Spin-1 Ising chain, with J₁, J₂, L and D

An infinite chain has spins S = 0 or ±1. The energy is the sum over i of w = J₁Sᵢ₋₁Sᵢ + J₂Sᵢ₋₂Sᵢ + LSᵢ₋₂Sᵢ₋₁²Sᵢ + DSᵢ². Bound the least energy per site, E₀, over all sequences, for (J₁, J₂, L, D) = (2, 2, 1, 1), (1, −3, 5, 1) and (3, 2, −1, 1).

A sequence is a walk v → v′ on 9 states, the last two symbols, and w(x) is the cost of appending x. For any function u, u(v′) − u(v) telescopes, so E₀ ≥ min [w + u(v′) − u(v)] over all steps. Any cycle's mean cost is an upper bound, and the best u reaches the minimum mean cycle.

For (2, 2, 1, 1), no step is cheaper than appending − to ++, so E₀ ≥ −2 − 2 − 1 + 1 = −4. Let fₖ(v) = min [w + fₖ₋₁(v′)], with f₀ = 0, be the least cost of k steps from v.

v | w(+) | w(0) | w(−) | f₁ | f₂ | f₃ | f₄
++ | 6 | 0 | −4 | −4 | −4 | −8 | −8
+0 | 3 | 0 | −1 | −1 | −2 | −2 | −6
+− | 2 | 0 | 0 | 0 | −4 | −4 | −8
0+ | 3 | 0 | −1 | −1 | −1 | −5 | −5
00 | 1 | 0 | 1 | 0 | 0 | 0 | −4
0− | −1 | 0 | 3 | −1 | −1 | −5 | −5
−+ | 0 | 0 | 2 | 0 | −4 | −4 | −8
−0 | −1 | 0 | 3 | −1 | −2 | −2 | −6
−− | −4 | 0 | 6 | −4 | −4 | −8 | −8

Cutting the walk into free pieces of k steps gives E₀ ≥ min fₖ/k = −4, −2, −8/3, −2. Karp's algorithm finds the cycle (++−−), which gives E₀ ≤ −2, leaving gaps of 25%, 0, 8.3%, 0. Gaps are relative to the full range of the energy per site, from the minimum to the maximum mean cycle, 8. Take u = min [fₖ + 2k] over k = 0 to 4. Then no excess Δ = w + u(v′) − u(v) + 2 is negative:

v | u | Δ(+) | Δ(0) | Δ(−)
++ | −2 | 8 | 4 | 0
+0 | 0 | 5 | 2 | 1
+− | 0 | 4 | 2 | 0
0+ | 0 | 3 | 2 | 1
00 | 0 | 3 | 2 | 3
0− | 0 | 1 | 2 | 3
−+ | 0 | 0 | 2 | 4
−0 | 0 | 1 | 2 | 5
−− | −2 | 0 | 4 | 8

Δ vanishes along −− → −+ → ++ → +− → −−, which repeats (++−−), so E₀ = D − J₂ − L = −2. No other cycle ties. A cheapest fault, …(++−−) +−− (++−−)…, pays 4 on −+ → +−. Now vary L alone. As E₀ is concave, certificates at the crossings and limits (not shown) prove the whole table.

a ground state | E₀ | range
(+−) | 1 + L | L ≤ −5/3
(+0−) | −2/3 | −5/3 ≤ L ≤ −1/3
(++−−) | −1 − L | L ≥ −1/3

For (1, −3, 5, 1), no step is cheaper than appending − to ++, so E₀ ≥ −1 + 3 − 5 + 1 = −2.

v | w(+) | w(0) | w(−) | f₁ | f₂ | f₃ | f₄
++ | 4 | 0 | −2 | −2 | −2 | −4 | −4
+0 | −2 | 0 | 4 | −2 | −2 | −4 | −4
+− | 2 | 0 | 0 | 0 | −2 | −2 | −4
0+ | 2 | 0 | 0 | 0 | −2 | −2 | −4
00 | 1 | 0 | 1 | 0 | 0 | −1 | −1
0− | 0 | 0 | 2 | 0 | −2 | −2 | −4
−+ | 0 | 0 | 2 | 0 | −2 | −2 | −4
−0 | 4 | 0 | −2 | −2 | −2 | −4 | −4
−− | −2 | 0 | 4 | −2 | −2 | −4 | −4

So E₀ ≥ min fₖ/k = −2, −1, −4/3, −1. Karp's algorithm finds the cycle (+0), which gives E₀ ≤ −1, leaving gaps of 20%, 0, 6.7%, 0. Gaps are relative to the full range, 5. Take u = min [fₖ + k] over k = 0 to 4. Then no excess Δ = w + u(v′) − u(v) + 1 is negative:

v | u | Δ(+) | Δ(0) | Δ(−)
++ | −1 | 5 | 1 | 0
+0 | −1 | 0 | 2 | 6
+− | 0 | 3 | 0 | 0
0+ | 0 | 2 | 0 | 1
00 | 0 | 2 | 1 | 2
0− | 0 | 1 | 0 | 2
−+ | 0 | 0 | 0 | 3
−0 | −1 | 6 | 2 | 0
−− | −1 | 0 | 1 | 5

Δ vanishes along +0 → 0+ → +0, which repeats (+0), so E₀ = (J₂ + D)/2 = −1. The only other such cycles, (0−) and (++−−), share no state with it or each other, so there is no residual entropy. Now vary J₂ alone.

a ground state | E₀ | range
(+−) | 5 + J₂ | J₂ ≤ −9
(+0) | (1 + J₂)/2 | −9 ≤ J₂ ≤ −3
(++−−) | −4 − J₂ | J₂ ≥ −3

For (3, 2, −1, 1), no step is cheaper than appending − to ++, so E₀ ≥ −3 − 2 + 1 + 1 = −3.

v | w(+) | w(0) | w(−) | f₁ | f₂ | f₃ | f₄
++ | 5 | 0 | −3 | −3 | −4 | −5 | −6
+0 | 3 | 0 | −1 | −1 | −3 | −4 | −5
+− | −1 | 0 | 3 | −1 | −2 | −3 | −4
0+ | 4 | 0 | −2 | −2 | −3 | −4 | −5
00 | 1 | 0 | 1 | 0 | −1 | −2 | −3
0− | −2 | 0 | 4 | −2 | −3 | −4 | −5
−+ | 3 | 0 | −1 | −1 | −2 | −3 | −4
−0 | −1 | 0 | 3 | −1 | −3 | −4 | −5
−− | −3 | 0 | 5 | −3 | −4 | −5 | −6

So E₀ ≥ min fₖ/k = −3, −2, −5/3, −3/2. Karp's algorithm finds the cycle (+−), which gives E₀ ≤ −1, leaving gaps of 33%, 17%, 11%, 8.3%. Gaps are relative to the full range, 6. Take u = min [fₖ + k] over k = 0 to 4. Then no excess Δ = w + u(v′) − u(v) + 1 is negative:

v | u | Δ(+) | Δ(0) | Δ(−)
++ | −2 | 6 | 2 | 0
+0 | −1 | 4 | 2 | 0
+− | 0 | 0 | 0 | 2
0+ | −1 | 4 | 1 | 0
00 | 0 | 1 | 1 | 1
0− | −1 | 0 | 1 | 4
−+ | 0 | 2 | 0 | 0
−0 | −1 | 0 | 2 | 4
−− | −2 | 0 | 2 | 6

Δ vanishes along +− → −+ → +−, which repeats (+−), so E₀ = J₂ + L + D − J₁ = −1. Other cycles, such as (+0−) and (+−0), have no excess either. In all, 8 steps on 6 states lie on such cycles. The largest eigenvalue of their adjacency matrix is the root 1.4656 of x³ − x² − 1, whose logarithm, 0.382, is the residual entropy per site. Now vary L alone.

a ground state | E₀ | range
(+−) | L | L ≤ −1
(+0−) | −1 | −1 ≤ L ≤ 0
(++−−) | −1 − L | L ≥ 0